BeHe₂⁷⁺ as an unsymmetric line: a two-sided bound from Temple's inequality, with the next level bounded by Sturmians

An electron moves around these fixed nuclei, with positions (x, y, z) in bohr:
  1: charge 4 at (0, 0, 0.028)
  2: charge 2 at (0, 0, 0.728)
  3: charge 2 at (0, 0, −0.952)
E is the ground-state energy. In atomic units, without the constant repulsion between the nuclei, H = −∇²/2 + V, where V is the sum over the nuclei of −(charge)/(distance from the nucleus). Write Δ for ∇².
A variational calculation with many Gaussians gives E ≈ −12.947 (computed). It guides the search, but the proof does not rely on it. The task is to bound E from both sides, without a basis set. Proved bounds are rounded outwards at each step, and the window comes from the printed bounds.

Let E₁ be the next level among states that are even in x and y, as the lowest one is. On these states (H − E)(H − E₁) ≥ 0, as no level lies between. For a trial state with mean ⟨H⟩ < E₁ and variance σ² = ⟨H²⟩ − ⟨H⟩², that gives
  ⟨H⟩ − σ²/(E₁ − ⟨H⟩) ≤ E ≤ ⟨H⟩ (Temple's inequality).
E₁ may be replaced by a proved lower bound that is still above ⟨H⟩, but not by a variational estimate, which is too high. So first bound E₁ from below.

Let T = (k² − ∇²)/2. By the Birman–Schwinger principle, H has as many levels below −k²/2 as −kT⁻¹V has eigenvalues above k. For one nucleus of charge Z, that operator's eigenvalues are Z/n, and its eigenfunctions are the Sturmians of shell n, which are hydrogen-like orbitals that all have the exponent k. Keep the shells n ≤ N on each nucleus, and raise its other eigenvalues to Z/(N + 1). In the inner product ⟨f|T|g⟩, that gives
  −kT⁻¹V ≤ C + F,
where the number C is the sum of Z/(N + 1) over the nuclei, and F is the sum of Z(1/n − 1/(N + 1)) times the projection on each shell that is kept. F has finite rank, so its eigenvalues are those of a small matrix of the Sturmians' overlaps. These are polynomials times exponentials, such as (1 + kR) exp(−kR) for two 1s Sturmians a distance R apart. If C plus F's second largest eigenvalue on these states is at most k, then E₁ ≥ −k²/2. Each step tries one more shell on each group of nuclei, up to N = 3, and keeps the best if it gains enough. Here are the smallest such k, rounded up, as shells are added, where N is listed for the groups of nuclei {1}, {2} and {3}:
  N | size of the matrix | C | k | F's two largest eigenvalues | −k²/2, rounded down
  1, 1, 1 | 3 | 4.000 | 5 | 2.039, 0.999 | −12.5
  2, 1, 1 | 5 | 3.333 | 4.56 | 2.721, 1.217 | −10.4 (kept)
  1, 2, 1 | 5 | 3.667 | 4.94 | 2.132, 1.272 | −12.3
  1, 1, 2 | 5 | 3.667 | 5 | 2.056, 1.327 | −12.5
  3, 1, 1 | 9 | 3.000 | 4.49 | 3.057, 1.488 | −10.1
  2, 2, 1 | 7 | 3.000 | 4.49 | 2.838, 1.484 | −10.1
  2, 1, 2 | 7 | 3.000 | 4.42 | 2.760, 1.416 | −9.8 (kept)
  3, 1, 2 | 11 | 2.667 | 4.29 | 3.105, 1.623 | −9.3
  2, 2, 2 | 9 | 2.667 | 4.2 | 2.918, 1.531 | −8.9 (kept)
  2, 1, 3 | 11 | 2.833 | 4.41 | 2.820, 1.569 | −9.8
  3, 2, 2 | 13 | 2.333 | 4.13 | 3.263, 1.787 | −8.6 (kept)
  2, 3, 2 | 13 | 2.500 | 4.16 | 3.046, 1.656 | −8.7
  2, 2, 3 | 13 | 2.500 | 4.13 | 3.002, 1.625 | −8.6
  3, 3, 2 | 17 | 2.167 | 4.09 | 3.393, 1.918 | −8.4
  3, 2, 3 | 17 | 2.167 | 4.03 | 3.360, 1.859 | −8.2 (kept)
One more step, not shown, raises the bound by less than 5% of its distance from the computed E, so it is not kept. At k = 4.03, the condition was verified in interval arithmetic, which proves E₁ ≥ −8.2.

Terms that are alike share a coefficient, and are written as sums:
  Σ is over all the nuclei
  Σ_A is over nucleus 1
  Σ_B is over nucleus 2
  Σ_C is over nucleus 3
  Σ_K is over the pair (1, 2), 0.70 apart
  Σ_L is over the pair (1, 3), 0.98 apart
  Σ_M is over the pair (2, 3), 1.7 apart
Inside a sum, a is the electron's distance from the first nucleus and b from the second. So |∇a| = 1 and Δa = 2/a, and c = ∇a·∇b is the cosine of the angle between the directions to the two nuclei. Also r² = x² + y² + z².

Now take ψ = P, with P a combination of Slater-like functions, so that Hψ = VP − ΔP/2. The variance is the mean square of Hψ/ψ − ⟨H⟩, the deviation of the local energy. The tables of regions show where that is large, but do not steer the search. Each round scans a fixed list of functions, with exponents and constants sized from the variational calculation, skipping any that are nearly combinations of those in use. Of the candidates that do not raise ⟨H⟩ too far, it keeps the one that gives the least σ². The others shown are sampled afterwards, favouring a low σ² or ⟨H⟩ but leaving out near-ties with the one kept. These rounds are only computed, and the last state is then treated rigorously.

Using the computed E, draw an exponent at random near 0.9√(−2E), and round it. Start with equal orbitals on all the nuclei, P = Σ(exp(−4.8a)).
Then ⟨H⟩ ≈ −8.92 and σ² ≈ 120. Temple's correction is about 120/0.72 ≈ 170.

Round 1. The variance comes from these regions:
  region | probability | share of σ² | mean deviation there
  within 0.2 of nucleus 1 | 9% | 2% | −3
  within 0.2 of nucleus 2 | 9% | 39% | 13
  within 0.2 of nucleus 3 | 8% | 45% | 17
  in between | 59% | 11% | −2.8
  over 0.5 from every nucleus | 15% | 3% | −4.6
Some of the candidates have these Laplacians:
  f = Σ_A(exp(−4.8a)), Δf = Σ_A((23.04 − 9.6/a) exp(−4.8a)).
  f = Σ_B(exp(−4.8a)/(0.3 + a)), Δf = Σ_B((−9.6/(a(0.3 + a)) + 23.04/(0.3 + a) − 2/(a(0.3 + a)²) + 9.6/(0.3 + a)² + 2/(0.3 + a)³) exp(−4.8a)).
  f = Σ_L((a + b) exp(−2.4a − 2.4b)), Δf = Σ_L((2/a − 4.8(a + b)/a + 2/b − 4.8(a + b)/b − 9.6(1 + c) + 11.52(1 + c)(a + b)) exp(−2.4a − 2.4b)).
  f = Σ_L(exp(−3.84a − 0.96b)), Δf = Σ_L((−7.68/a − 1.92/b + 0.9216(17 + 8c)) exp(−3.84a − 0.96b)).
  f = Σ_M(exp(−4.8a)/(1 + b)), Δf = Σ_M((−9.6/(a(1 + b)) + 23.04/(1 + b) − 2/(b(1 + b)²) + 9.6c/(1 + b)² + 2/(1 + b)³) exp(−4.8a)).
  f = exp(−6√(0.1 + r²)), Δf = (36r²/(0.1 + r²) + 6r²/((0.1 + r²)√(0.1 + r²)) − 18/√(0.1 + r²)) exp(−6√(0.1 + r²)).
  f = Σ_L(exp(−4.8b)/(1 + a)), Δf = Σ_L((−9.6/(b(1 + a)) + 23.04/(1 + a) − 2/(a(1 + a)²) + 9.6c/(1 + a)² + 2/(1 + a)³) exp(−4.8b)).
With the coefficients that minimize σ² for each of the 90 candidates, the results include:
  function | its coefficient | ⟨H⟩ | σ²
  Σ_A(exp(−4.8a)) | 21 | −12.65 | 14.5
  Σ_B(exp(−4.8a)/(0.3 + a)) | −0.15 | −9.42 | 83.7
  Σ_L((a + b) exp(−2.4a − 2.4b)) | 29 | −9.92 | 16.4
  Σ_L(exp(−3.84a − 0.96b)) | 46 | −12.44 | 5.47
  Σ_M(exp(−4.8a)/(1 + b)) | −1.6 | −9.08 | 107
  exp(−6√(0.1 + r²)) | 10 | −12.24 | 49.1
  Σ_L(exp(−4.8b)/(1 + a)) | −1.7 | −10.28 | 88.6
Keep Σ_L(exp(−3.84a − 0.96b)). Rounded, P = Σ(exp(−4.8a)) + 50 Σ_L(exp(−3.84a − 0.96b)).
Then ⟨H⟩ ≈ −12.4 and σ² ≈ 5.5. Temple's correction is about 5.5/4.2 ≈ 1.3.

Round 2. The variance comes from these regions:
  region | probability | share of σ² | mean deviation there
  within 0.2 of nucleus 1 | 20% | 23% | −0.6
  within 0.2 of nucleus 2 | under 0.5% | 1% | −3
  within 0.2 of nucleus 3 | under 0.5% | 1% | 3.1
  in between | 60% | 67% | 0.1
  over 0.5 from every nucleus | 20% | 8% | 0.2
Some of the candidates have these Laplacians:
  f = z exp(−6√(0.1 + r²)), Δf = (36r²z/(0.1 + r²) + 6r²z/((0.1 + r²)√(0.1 + r²)) − 30z/√(0.1 + r²)) exp(−6√(0.1 + r²)).
  f = Σ_L((b − a) exp(−4.8b)), Δf = Σ_L((−2/a + 2/b − 19.2 + 9.6a/b − 23.04a + 23.04b + 9.6c) exp(−4.8b)).
  f = Σ_K(a exp(−4.8b)), Δf = Σ_K((2/a − 9.6a/b + 23.04a − 9.6c) exp(−4.8b)).
  f = Σ_L(b² exp(−4.8a)), Δf = Σ_L((6 − 9.6b²/a + 23.04b² − 19.2bc) exp(−4.8a)).
With the coefficients that minimize σ² for each of the 89 candidates, the results include:
  function | its coefficient | ⟨H⟩ | σ²
  z exp(−6√(0.1 + r²)) | 90 | −12.881 | 1.34
  Σ_L((b − a) exp(−4.8b)) | 0.43 | −12.464 | 5.38
  Σ_K(a exp(−4.8b)) | −0.86 | −12.424 | 5.32
  Σ_L(b² exp(−4.8a)) | 10 | −12.875 | 1.03
Keep Σ_L(b² exp(−4.8a)). Rounded, P = Σ(exp(−4.8a)) + 50 Σ_L(exp(−3.84a − 0.96b)) + 10 Σ_L(b² exp(−4.8a)).
Then ⟨H⟩ ≈ −12.87 and σ² ≈ 1.0. Temple's correction is about 1.0/4.7 ≈ 0.21.

Round 3. The variance comes from these regions:
  region | probability | share of σ² | mean deviation there
  within 0.2 of nucleus 1 | 22% | 24% | 0.3
  within 0.2 of nucleus 2 | under 0.5% | 13% | −5
  within 0.2 of nucleus 3 | under 0.5% | 5% | 3.3
  in between | 59% | 51% | −0.2
  over 0.5 from every nucleus | 19% | 7% | 0.3
Some of the candidates have these Laplacians:
  f = Σ_C(a² exp(−4.8a)), Δf = Σ_C((6 − 28.8a + 23.04a²) exp(−4.8a)).
  f = Σ_K(exp(−0.96a − 3.84b)), Δf = Σ_K((−1.92/a − 7.68/b + 0.9216(17 + 8c)) exp(−0.96a − 3.84b)).
  f = Σ_K(exp(−2.4a − 2.4b)), Δf = Σ_K((−4.8/a − 4.8/b + 11.52(1 + c)) exp(−2.4a − 2.4b)).
With the coefficients that minimize σ² for each of the 88 candidates, the results include:
  function | its coefficient | ⟨H⟩ | σ²
  Σ_C(a² exp(−4.8a)) | no gain (meaning under about 1%)
  exp(−6√(0.1 + r²)) | 9.4 | −12.905 | 0.608
  Σ_K(exp(−0.96a − 3.84b)) | 57 | −12.924 | 0.546
  Σ_K(exp(−2.4a − 2.4b)) | 15 | −12.929 | 0.302
Keep Σ_K(exp(−2.4a − 2.4b)). Rounded, P = Σ(exp(−4.8a)) + 60 Σ_L(exp(−3.84a − 0.96b)) + 13 Σ_L(b² exp(−4.8a)) + 15 Σ_K(exp(−2.4a − 2.4b)).
Then ⟨H⟩ ≈ −12.930 and σ² ≈ 0.31. Temple's correction is about 0.31/4.7 ≈ 0.066.

Round 4. The variance comes from these regions:
  region | probability | share of σ² | mean deviation there
  within 0.2 of nucleus 1 | 20% | 31% | −0.4
  within 0.2 of nucleus 2 | 1% | 1% | −0.5
  within 0.2 of nucleus 3 | under 0.5% | 5% | 2.2
  in between | 60% | 47% | 0.01
  over 0.5 from every nucleus | 19% | 16% | 0.4
Some of the candidates have these Laplacians:
  f = z² exp(−6√(0.1 + r²)), Δf = (2 + 36r²z²/(0.1 + r²) + 6r²z²/((0.1 + r²)√(0.1 + r²)) − 42z²/√(0.1 + r²)) exp(−6√(0.1 + r²)).
  f = Σ_K(b² exp(−4.8a)), Δf = Σ_K((6 − 9.6b²/a + 23.04b² − 19.2bc) exp(−4.8a)).
  f = z² exp(−4.8√(0.1 + r²))/(0.1 + r²), Δf = (2/(0.1 + r²) − 33.6z²/((0.1 + r²)√(0.1 + r²)) − 14z²/(0.1 + r²)² + 23.04r²z²/(0.1 + r²)² + 24r²z²/((0.1 + r²)²√(0.1 + r²)) + 8r²z²/(0.1 + r²)³) exp(−4.8√(0.1 + r²)).
  f = Σ_L(exp(−2.4a − 2.4b)), Δf = Σ_L((−4.8/a − 4.8/b + 11.52(1 + c)) exp(−2.4a − 2.4b)).
With the coefficients that minimize σ² for each of the 87 candidates, the results include:
  function | its coefficient | ⟨H⟩ | σ²
  z² exp(−6√(0.1 + r²)) | −150 | −12.9417 | 0.0928
  Σ_K(b² exp(−4.8a)) | no gain
  z² exp(−4.8√(0.1 + r²))/(0.1 + r²) | −14 | −12.9374 | 0.130
  Σ_L(exp(−2.4a − 2.4b)) | −12 | −12.9411 | 0.156
  Σ_B(exp(−4.8a)/(0.3 + a)) | 0.10 | −12.9296 | 0.294
Keep z² exp(−6√(0.1 + r²)). Rounded, P = Σ(exp(−4.8a)) + 100 Σ_L(exp(−3.84a − 0.96b)) + 20 Σ_L(b² exp(−4.8a)) + 30 Σ_K(exp(−2.4a − 2.4b)) − 150z² exp(−6√(0.1 + r²)).
Then ⟨H⟩ ≈ −12.942 and σ² ≈ 0.094. Temple's correction is about 0.094/4.7 ≈ 0.020.

Round 5. The variance comes from these regions:
  region | probability | share of σ² | mean deviation there
  within 0.2 of nucleus 1 | 21% | 38% | −0.18
  within 0.2 of nucleus 2 | 1% | 3% | −0.2
  within 0.2 of nucleus 3 | under 0.5% | 3% | 1.0
  in between | 60% | 25% | −0.02
  over 0.5 from every nucleus | 18% | 31% | 0.27
Some of the candidates have these Laplacians:
  f = r² exp(−4.8√(0.1 + r²)), Δf = (6 + 23.04r⁴/(0.1 + r²) + 4.8r⁴/((0.1 + r²)√(0.1 + r²)) − 33.6r²/√(0.1 + r²)) exp(−4.8√(0.1 + r²)).
  f = Σ_L(exp(−4.8a)/(1 + b)), Δf = Σ_L((−9.6/(a(1 + b)) + 23.04/(1 + b) − 2/(b(1 + b)²) + 9.6c/(1 + b)² + 2/(1 + b)³) exp(−4.8a)).
  f = Σ_L(exp(−4.8b)/(0.3 + a)), Δf = Σ_L((−9.6/(b(0.3 + a)) + 23.04/(0.3 + a) − 2/(a(0.3 + a)²) + 9.6c/(0.3 + a)² + 2/(0.3 + a)³) exp(−4.8b)).
  f = Σ_L(b exp(−4.8a)), Δf = Σ_L((2/b − 9.6b/a + 23.04b − 9.6c) exp(−4.8a)).
With the coefficients that minimize σ² for each of the 86 candidates, the results include:
  function | its coefficient | ⟨H⟩ | σ²
  r² exp(−4.8√(0.1 + r²)) | −16 | −12.9447 | 0.0658
  Σ_L(exp(−4.8a)/(1 + b)) | 15 | −12.9442 | 0.0625
  Σ_L((a + b) exp(−2.4a − 2.4b)) | −5.7 | −12.9432 | 0.0751
  Σ_B(exp(−4.8a)/(0.3 + a)) | no gain
  Σ_L(exp(−4.8b)/(0.3 + a)) | −0.60 | −12.9421 | 0.0858
  Σ_L(b exp(−4.8a)) | 20 | −12.9445 | 0.0554
Keep Σ_L(b exp(−4.8a)). Rounded, P = Σ(exp(−4.8a)) + 120 Σ_L(exp(−3.84a − 0.96b)) + 10 Σ_L(b² exp(−4.8a)) + 46 Σ_K(exp(−2.4a − 2.4b)) − 160z² exp(−6√(0.1 + r²)) + 20 Σ_L(b exp(−4.8a)).
Then ⟨H⟩ ≈ −12.944 and σ² ≈ 0.056. Temple's correction is about 0.056/4.7 ≈ 0.012.
One more round still finds a gain, but only five rounds were planned, so stop here.

For the last state kept, integration with interval arithmetic on boxes, with separate bounds at the nuclei and far away, gives −12.9451 ≤ ⟨H⟩ ≤ −12.9439 and σ² ≤ 0.0561. Temple's correction is at most 0.0561/4.74 ≤ 0.0119, which proves −12.9570 ≤ E ≤ −12.9439, a window of 0.013.